Branching on symmetry in a 2-RDM bound: 7 electrons in 5 orbitals of nitrogen dioxide with its N–O3 bond stretched to 2.20 Å

Nitrogen dioxide (NO₂, SMILES O=N[O], with its heavy atoms numbered from the left), with its N–O3 bond stretched from 1.18 to 2.20 Å. It lies in the xy plane. Bond lengths in Å: O1–N 1.18. We keep 7 electrons in 5 localized ROHF/cc-pVDZ orbitals of the doublet, and freeze the other 16. Filled in the mean field: 1 = sp(N), 2 = π(O1–N), 3 = πz(O1–N). Half filled: 4 = π*(O1–N). Empty: 5 = πz*(O1–N).

H = Σ h_pq E_pq + ½ Σ (pq|rs)(E_pq E_rs − δ_qr E_ps), where E_pq = a_p†a_q + b_p†b_q, and a and b annihilate up and down electrons. Our bounds are for this finite model, defined by these rounded integrals, with h_pq = h_qp, (pq|rs) = (qp|rs) = (rs|pq) and all others zero. All energies are in millihartree.
h11 = −3778, h22 = −3713, h33 = −3701, h44 = −3373, h55 = −3489, h14 = −40, h24 = 82, h35 = 70
(11|11) = 762, (11|22) = 412, (11|33) = 431, (11|44) = 572, (11|55) = 573, (22|22) = 643, (22|33) = 573, (22|44) = 524, (22|55) = 529, (33|33) = 608, (33|44) = 493, (33|55) = 567, (44|44) = 574, (44|55) = 546, (55|55) = 622
(12|12) = 25, (13|13) = 30, (14|14) = 90, (15|15) = 84, (23|23) = 25, (24|24) = 150, (25|25) = 16, (34|34) = 14, (35|35) = 176, (45|45) = 24
(11|12) = 2, (11|14) = 6, (11|24) = −143, (11|35) = −156, (22|12) = −1, (22|14) = 5, (22|24) = 95, (22|35) = 85, (33|12) = −1, (33|14) = 5, (33|24) = 60, (33|35) = 74, (44|12) = −4, (44|14) = 15, (44|24) = −52, (44|35) = −46, (55|12) = −1, (55|14) = 9, (55|24) = −23, (55|35) = −35
(12|14) = −46, (12|24) = 1, (13|15) = −49, (13|25) = 1, (13|34) = 1, (13|45) = −2, (14|24) = −6, (14|35) = −4, (15|25) = −1, (15|34) = −2, (15|45) = 4, (23|25) = 8, (23|34) = 5, (23|45) = 18, (24|35) = 133, (25|34) = 15, (25|45) = −3, (34|45) = −6

We want a narrow window on the energy E of the lowest doublet. Does symmetry help more than further positivity conditions? The variational 2-RDM (two-electron reduced density matrix) lower bound, or bootstrap, is a semidefinite program. Its unknowns are the one- and two-body moments (expectation values), and it minimizes ⟨H⟩ under conditions that the true state meets. The moments that it finds, the minimizer, need not be those of any state. They can be taken real, and averaged over spin rotations and the changes of orbitals' signs that leave H unchanged. For an open shell, averaging over rotations makes the program smaller but the bound weaker. We start with the sum rules ⟨N⟩ = 7, ⟨E_pq N⟩ = 7⟨E_pq⟩ and ⟨S²⟩ = ¾, and with ⟨O†O⟩ ≥ 0 for every O that removes two electrons (the P condition), adds two (Q) or moves one (G). Our plan from the start is to branch on a symmetry. In the first step we compare that with some cheap conditions, and then we set a target for the gap. At each later step we try further conditions, going on to larger ones, up to a limit, if none gains much. We shortlist them by their results, and from that list keep the cheapest that meets the target, or else the cheapest that gains at least three quarters as much as the best.

For orbital 1, say, α1 = a1†a1, β1 = b1†b1, α1′ = 1 − α1, n1 = E11, m1 = 2 − n1, q1 = n1 − 1, S1 is its spin, and z1 and s1 project on zero and single occupation. A configuration lists the number of electrons in each orbital. The upper bound comes from a trial state, here the lowest doublet eigenvector, at −15382.161. Its main configurations, with their weights rounded down, are 22210 93.5%, 22012 2.9%, 21121 2.5%, 02212 0.37%, 22111 0.29%, 21022 0.21%. Numbers are computed in floating point unless they are called proved. Proved bounds are rounded outwards. Unproved energies and gains can be off by 1 in their last digit, as we round them so that they add up. Working uses the printed numbers, an expectation value given without working uses the unrounded moments, and a 0 may be a small number rounded.

Step 1. P, Q and G give −15386.531, which leaves a gap of 4.370. We show a few of the moments, rounded, in units of 10⁻⁴. We mostly pick ones that differ a lot from the trial state's, or that a test below depends on.
moment | meaning | trial state | minimizer
n5 | electrons in πz*(O1–N) | 997 | 1407
q4 | excess electrons in π*(O1–N) | 285 | 38
m2q4 | holes in π(O1–N) times excess electrons in π*(O1–N) | 285 | 335
S2·S3 | spin correlation of π(O1–N) and πz(O1–N) | −47 | −136
S4·S5 | spin correlation of π*(O1–N) and πz*(O1–N) | 4 | −88
E42 | an electron from π(O1–N) to π*(O1–N) | −172 | −166
E52E43 | electrons from π(O1–N) to πz*(O1–N) and from πz(O1–N) to π*(O1–N) | 656 | 229
Against the trial state, the minimizer changes the terms of H that move no electrons by +6.72. Among the others, it saves most on moving two electrons from π(O1–N) and πz(O1–N) to π*(O1–N) and πz*(O1–N) (−6.93), then an electron from π(O1–N) to π*(O1–N) (−2.27).

To find the numbered tests, we scan thousands of simple inequalities at the minimizer, and pick a few that it breaks, favouring short ones with a large estimated gain. For contrast, we sometimes add one that it meets.

(1) X = m2 − q4, or 3 less the electrons in π(O1–N) and π*(O1–N), takes integer values, so X² ≥ X.
⟨X⟩ = ⟨m2 − q4⟩ = 366 − 38 = 328
⟨X²⟩ = ⟨1 + m2 + 2 z2 − s4 − 2 m2q4⟩ = 10000 + 366 + 2(21) − 9609 − 2(335) = 129
⟨½X(X − 1)⟩ = ½(129) − ½(328) = −99.5, which is impossible. The trial state gives 3.3.

Erdahl's T1 condition is ⟨O†O + OO†⟩ ≥ 0 for any sum O of products of three annihilators. The three-body terms cancel. T2 is like T1, but for products of a creator followed by two annihilators. Braces limit O to some orbitals. Three sets in braces give the orbitals for each of O's three factors. We can ask that a few orbitals have a positive reduced density matrix, with only the electron numbers and spins that the other orbitals can complete. Its higher moments are new unknowns, shared with any other condition on those orbitals.
A condition's cost is its number of Lagrange multipliers: one for an equation or inequality, and r(r + 1)/2 for each spin block with r rows, which makes 1000 for P, Q and G. Its least eigenvalue is that of its matrix at the current minimizer, in the moments' units, with a row for each distinct product of operators. Its gain is the rise in the bound when we add it and solve again. A density matrix has a row for each allowed state. Higher moments are chosen to make the least eigenvalue as large as possible, even where kept conditions share them.
To search for good orbitals for a type of condition, we estimate the gains of many choices, solve with up to three of the most promising, and list the best. Other candidates may just take the orbitals of a numbered test. In all we solve with 9 conditions, and list 5.
condition | cost | least eigenvalue | gain
(1) alone | 1 | – | 0.136
T1 on {3,4,5} | 37 | −104 | 0.322
T2 on {1,2} | 39 | −2.6 | 0.007
T1 on {4,5}{4,5}{2,3,5} | 58 | −126 | 0.295
density matrices of {2,4,5} and {3,4,5} | 140 | −29 | 2.199

Now consider symmetry. Every term of H changes the number of electrons in {3,5} by an even amount, so an eigenstate can be taken to have a definite parity there, which is that of the number of singly occupied orbitals.
{3,5} is even in the trial state, which requires s3 − s5 = 0. The minimizer has ⟨s3 − s5⟩ = 376 − 598 = −222, which shows that it mixes in the other parity.

We can add the density matrix of such a set with both parities, or branch: solve once with only its even states and once with only its odd ones, and take the lower of the two bounds.
orbitals | both parities | even | odd | gain
{3,5} | −15386.436 | −15385.121 | −15367.244 | 1.410
As planned, we branch on {3,5}, which gains less than the best of the conditions above, even though we put a low cap on their cost. The density matrix with both parities already gives 0.095 of that gain. Adding all of T1 instead would gain 1.015 at a cost of 875. The odd branch is already above the trial state, so only the even one needs more work, and its gap is 2.960. We set a target of 0.3. From now on, a density matrix keeps only the states that can occur in that branch.

Step 2.
moment | meaning | trial state | minimizer
z3 | πz(O1–N) empty | 315 | 347
S2·S3 | spin correlation of π(O1–N) and πz(O1–N) | −47 | −95
S3·S4 | spin correlation of πz(O1–N) and π*(O1–N) | −21 | 79
S4·S5 | spin correlation of π*(O1–N) and πz*(O1–N) | 4 | −40
E52E43 | electrons from π(O1–N) to πz*(O1–N) and from πz(O1–N) to π*(O1–N) | 656 | 431

(2) W = 2 S3·S5 + S2·S3 vanishes unless πz(O1–N) has an unpaired electron. If only orbital 5 has one too, W ≥ −3/2, and if only 2 has, W ≥ −¾. If both have, W is ¾ in the quartet and −¾ ± ½√3 in the doublets. So, rounding down, W ≥ −(13/8) s3.
⟨(13/8) s3 + 2 S3·S5 + S2·S3⟩ = (13/8)(265) + 2(−191) + (−95) ≈ −46, which is impossible. The trial state gives 43. Mixing in 46/89 ≈ 52% of the trial state would repair it, so alone it can close at most that much of the gap.

(3) This tests the amplitude for moving an electron from πz(O1–N) to πz*(O1–N) with the T2 operators u = b3†a3a5, v = b2†a2a5 and w = b4†a3a4, writing (u,v) for ⟨u†v + vu†⟩.
(u,u) = ⟨α3β3′α5 + α3′β3α5′⟩ = ⟨α3′ − α3′β3′ − α3′α5 + β3′α5⟩ = 480 − 347 − 477 + 350 = 6
(v,v) = ⟨α2β2′α5 + α2′β2α5′⟩ = ⟨α2′ − α2′β2′ − α2′α5 + β2′α5⟩ = 166 − 9 − 74 + 117 = 200
(w,w) = ⟨α3α4β4′ + α3′α4′β4⟩ = ⟨α4 − α3′α4 + α3′β4 − α4β4⟩ = 5153 − 299 + 352 − 332 = 4874
(u,v) = ⟨−a2†b3†b2a3⟩ = −63
(u,w) = ⟨−a5†b4†b3a4⟩ = −324
(v,w) = 0
For O = 20u + 5v + w, (O,O) = 400(6) + 25(200) + 4874 + 200(−63) + 40(−324) + 10(0) = −13286, which is impossible. The trial state gives 2325. So alone it can close at most 13286/15611 ≈ 85% of the gap.

Doublet or quartet limits O to that spin. A triangle inequality says that the probabilities of an occupation pattern on three spin orbitals and of its opposite have a nonnegative sum.
We solve with 14 conditions, and list 10.
condition | cost | least eigenvalue | gain
(2) alone | 1 | – | 0.193
(3) alone | 1 | – | 0.522
T1 on {3,4,5} | 37 | −72 | 0.349
T1 on {2,3}{4,5}{4,5} | 39 | −69 | 0.177
(2) for every choice of orbitals | 60 | – | 0.193
density matrices of {2,4,5} and {3,4,5} | 67 | −64 | 1.095
doublet T2 on {3,5}†{3,4}{4,5} | 105 | −124 | 0.734
T2 on {3,5}†{2,4}{3,5} | 172 | −139 | 0.908
quartet T2 on {2,3,4,5}†{4,5}{2,3,5} | 210 | −42 | 0.639
all triangle inequalities | 240 | −7.8 | 0.080
We keep the density matrices of {2,4,5} and {3,4,5}, and the gap falls to 1.865.

Step 3.
moment | meaning | trial state | minimizer
z1 | sp(N) empty | 40 | 45
S1·S4 | spin correlation of sp(N) and π*(O1–N) | 0 | 18
S2·S3 | spin correlation of π(O1–N) and πz(O1–N) | −47 | −69
E53² | a pair from πz(O1–N) to πz*(O1–N) | −3282 | −3371
E42E53 | electrons from π(O1–N) to π*(O1–N) and from πz(O1–N) to πz*(O1–N) | −2098 | −2237

(4) Let T = S1 + S3 + S5, the spin of sp(N), πz(O1–N) and πz*(O1–N), and X = s5 − s1 − s3. If just 5 is singly occupied, X = 1 and a spin is left over, so T² ≥ ¾. Otherwise X ≤ 0. So T² ≥ ¾X.
⟨T² − ¾X⟩ = ⟨(3/2) s1 + (3/2) s3 + 2 S1·S3 + 2 S1·S5 + 2 S3·S5⟩ = (3/2)(2) + (3/2)(270) + 2(−1) + 2(0) + 2(−186) = 34, so it holds. The trial state gives 55.

(5) The spin of π*(O1–N) can couple to sp(N) only while that holds one electron, and S1·S4 is −¾ in a singlet and ¼ in a triplet. So S1·S4 ≤ ¼ s1.
⟨¼ s1 − S1·S4⟩ = ¼(2) − 18 = −17.5, which is impossible. The trial state gives 0.2.

T2′ extends T2 by letting each of its two squares add its own single annihilators, on any of the same orbitals, to O.
We solve with 17 conditions, and list 10.
condition | cost | least eigenvalue | gain
doublet T2 on {1}†{1}{2,4} | 10 | −27 | 0.213
(5) for every choice of orbitals | 20 | – | 0.213
T1 on {1,2,3} | 37 | 9344 | 0.000
quartet T1 | 55 | 9.2 | 0.000
density matrices of {1,2,4}, {1,3,4} and {1,4,5} | 130 | – | 0.496
quartet T2 on {2,3,4}†{2,4,5}{3,4,5} | 171 | −14 | 0.158
T2 on {3,5}†{2,4}{3,5} | 172 | −19 | 0.259
T1 on {1,2,3,4} | 220 | 144 | 0.000
all triangle inequalities | 240 | −11 | 0.198
T2′ on {2,3,4,5}†{5}{3,4,5} | 442 | −11 | 0.233
The last addition has raised the gain of all triangle inequalities from 0.080 to 0.198. We keep the density matrices of {1,2,4}, {1,3,4} and {1,4,5}, and the gap falls to 1.369.

Step 4.
moment | meaning | trial state | minimizer
m3 | holes in πz(O1–N) | 909 | 948
n5 | electrons in πz*(O1–N) | 997 | 1039
S2·S3 | spin correlation of π(O1–N) and πz(O1–N) | −47 | −60
E53² | a pair from πz(O1–N) to πz*(O1–N) | −3282 | −3373
E42E53 | electrons from π(O1–N) to π*(O1–N) and from πz(O1–N) to πz*(O1–N) | −2098 | −2239
Against the trial state, the minimizer changes the terms of H that move no electrons by +2.65. Among the others, it saves most on moving two electrons from π(O1–N) and πz(O1–N) to π*(O1–N) and πz*(O1–N) (−3.71), then a pair from πz(O1–N) to πz*(O1–N) (−1.60).

We solve with 14 conditions, and list 10.
condition | cost | least eigenvalue | gain
quartet T2 on {3,5}†{2,4,5}{3,4,5} | 78 | −6.7 | 0.073
T2 on {3,5}†{2,4}{3,5} | 172 | −12 | 0.125
T1 on {1,2,3,4} | 220 | 141 | 0.000
all triangle inequalities | 240 | 0.23 | 0.000
T2 on {2,4,5}†{3,5}{2,3,5} | 345 | −12 | 0.167
quartet T2 on {2,3,4,5}†{1,3,4,5}{2,3,4,5} | 820 | −9.4 | 0.201
all of T1 | 875 | 0.30 | 0.000
doublet T2 on {2,3,4,5}†{3,5}{2,3,4,5} | 1176 | −36 | 0.712
T2′ on {2,3,4,5}†{3,4}{2,3,5} | 1588 | −37 | 0.843
T2′ on {2,3,4,5} | 2928 | −49 | 1.098
The last addition has cut the gain of all triangle inequalities from 0.198 to 0.000. We keep T2′ on {2,3,4,5}, and the gap falls to 0.271.

That meets the target. Without branching, the same additions and the density matrix of {3,5} with both parities would leave 0.449. For comparison, the even branch would leave 2.331 with all of T1 at a cost of 875, or 0.118 with all of T2′ at a cost of 10455.

For the member of the multiplet with Sz = S, which S₊ annihilates, instead of the average over rotations, P, Q and G alone would cost 2795 and leave an energy gap of 1.421.

For the conditions that we kept, the Lagrange multipliers write H as a constant plus terms with nonnegative expectation values (a sum-of-squares certificate, too long to print). Rounding them and the trial state, checking in exact arithmetic and rounding the result outwards proves that the odd branch is at least −15367.245, and that −15382.433 ≤ E ≤ −15382.161.
Evaluating the certificate in the trial state shows where the remaining gap is, rounded so as to add up: 0.018 in Q, 0.046 in G, 0.004 in the density matrices of {1,2,4}, {1,3,4} and {1,4,5} and 0.203 in T2′ on {2,3,4,5}. The other conditions have under 0.001 each.